Bottom of the lowest band, from local energies, in a simple cubic lattice with space group Pn3̄m

A particle in the infinite continuum has H = −∇² + V, where

V = −0.8 C₁ − 0.8 C₂
C₁ = cos 2x + cos 2y + cos 2z
C₂ = sin 2x sin 2y cos z + cyclic

Lengths are in units of a/2π and energies of (2πħ/a)²/2m, for a cube of side a. Reciprocal vectors G = (h, j, l) have integer entries, and |G|² = h² + j² + l². Bound the least energy E₀, which is measured from V's mean. “+ cyclic” adds the two images, under x → y → z → x, of all the terms before it in its sum.

Bounds and percentage ranges are rounded outwards (lower limits down, upper ones up). Percentages come from the printed numbers.

Term by term V ≥ −(0.8×3 + 0.8×3) = −4.8, and subdividing the cell proves V ≥ v = −2.82. To improve on E₀ ≥ −2.82, write H = (∇ + ∇S)†·(∇ + ∇S) + ε, with S real and periodic. Here ε = V + ∇²S − |∇S|² is the local energy of exp(−S). The first term is nonnegative and annihilates exp(−S), so min ε ≤ E₀ ≤ max ε (Barta).

Build S from C₁ and C₂. Each symmetrized wave C below has −∇²C = tC, so its coefficient in ∇Cᵢ·∇Cⱼ is that in CᵢCⱼ times (tᵢ + tⱼ − t)/2.

wave | t | size at most
C₁ | 4 | 3
C₂ | 9 | 3
C₃ = cos(x + y) − cos(x − y) + cyclic | 2 | 6
C₄ = cos(2x + 2y) + cos(2x − 2y) + cyclic | 8 | 6
C₅ = sin 3x sin y + sin 3x sin z + cyclic | 10 | 6
C₆ = cos 4x + cos 4y + cos 4z | 16 | 3
C₇ = cos 3x sin 2y sin 2z + cyclic | 17 | 3
C₈ = cos 4x sin y sin z + cyclic | 18 | 3
C₉ = cos(3x + 3y) − cos(3x − 3y) + cyclic | 18 | 6
C₁₀ = cos 4x cos 2y + cos 4x cos 2z + cyclic | 20 | 6
C₁₁ = sin 4x sin 2y cos z + sin 4x cos y sin 2z + cyclic | 21 | 6
C₁₂ = cos 4x sin 3y sin z + cos 4x sin y sin 3z + cyclic | 26 | 6
C₁₃ = cos(4x + 4y) + cos(4x − 4y) + cyclic | 32 | 6
C₁₄ = cos 4x sin 3y sin 3z + cyclic | 34 | 3
C₁₅ = cos 4x cos 4y cos 2z + cyclic | 36 | 3

C₁² = 3/2 + C₄ + (1/2) C₆, so |∇C₁|² = 6 − 2 C₆
C₁C₂ = (1/2) C₂ + (1/2) C₇ + (1/2) C₁₁, so ∇C₁·∇C₂ = C₂ − C₇ − 2 C₁₁
C₂² = 3/8 − (1/8) C₃ + (1/8) C₁ + (1/4) C₅ − (1/4) C₆ − (1/4) C₈ − (1/8) C₉ − (1/8) C₁₀ − (1/4) C₁₂ + (1/16) C₁₃ − (1/4) C₁₄ + (1/8) C₁₅, so |∇C₂|² = 27/8 − C₃ + (7/8) C₁ + C₅ − (1/4) C₆ + (1/8) C₁₀ + C₁₂ − (7/16) C₁₃ + 2 C₁₄ − (9/8) C₁₅

For S = s₁C₁ + s₂C₂, ε has mean −6 s₁² − 3.375 s₂², and its terms include C₁ times −0.8 − 4 s₁ − 0.875 s₂² and C₂ times −0.8 − 9 s₂ − 2 s₁s₂.

The coefficients −0.2 and −4/45 would make ∇²S cancel V. Tuned for a term-by-term estimate, S = −0.2 C₁ − 0.093 C₂ gives
ε = −0.269190375 − 0.007567875 C₁ − 0.0002 C₂ + 0.008649 C₃ − 0.008649 C₅ + 0.08216225 C₆ + 0.0372 C₇ − 0.001081125 C₁₀ + 0.0744 C₁₁ − 0.008649 C₁₂ + 0.0037839375 C₁₃ − 0.017298 C₁₄ + 0.009730125 C₁₅.
The waves add up to at most 1.0938 in size, so E₀ ≥ −1.363.

Tuned for the true minimum, S = −0.17 C₁ − 0.082 C₂ gives
ε = −0.1960935 − 0.1258835 C₁ − 0.08988 C₂ + 0.006724 C₃ − 0.006724 C₅ + 0.059481 C₆ + 0.02788 C₇ − 0.0008405 C₁₀ + 0.05576 C₁₁ − 0.006724 C₁₂ + 0.00294175 C₁₃ − 0.013448 C₁₄ + 0.0075645 C₁₅.
Subdivision proves −0.618 ≤ ε ≤ 0.37 everywhere.

Since min ε is concave in S, it can be maximized numerically, and then proved by subdivision. The listed waves join S in order of their terms' sizes in the last ε above. The shortfall is measured from the upper end of −0.2676 ≤ E₀ ≤ −0.2675, which Ritz's method and a Schur complement give in 683 fully symmetric functions (the ground state is positive, so it has that symmetry).

waves in S | rounded coefficients of C₁, C₂ | E₀ ≥ | relative shortfall | time
C₁ and C₂ | −0.17, −0.082 | −0.607 | 127% | 0.2 s
+ C₆, C₁₁ | −0.19, −0.093 | −0.366 | 37% | 0.6 s
+ C₃, C₅, C₇ | −0.20, −0.093 | −0.315 | 18% | 0.6 s
+ C₄, C₈, C₉, C₁₀, C₁₂, C₁₃, C₁₄, C₁₅ | −0.20, −0.091 | −0.297 | 11% | 0.8 s

The dual of the first row minimizes the energy over densities subject only to the uncertainty relation ⟨−∇²⟩ ≥ 4 ⟨C₁⟩²/⟨6 − 2 C₆⟩ and those for other mixtures of C₁ and C₂. These means are uncertified:

mean of | relaxed density | ground state
C₁ | 0.99 | 0.58
C₂ | 0.34 | 0.08
−∇² | 0.45 | 0.26

Second-order perturbation theory gives −0.8²×(3/2)/4 − 0.8²×(3/8)/9 ≈ −0.26667, which is provably too high, by 0.31% to 0.35% of |E₀|.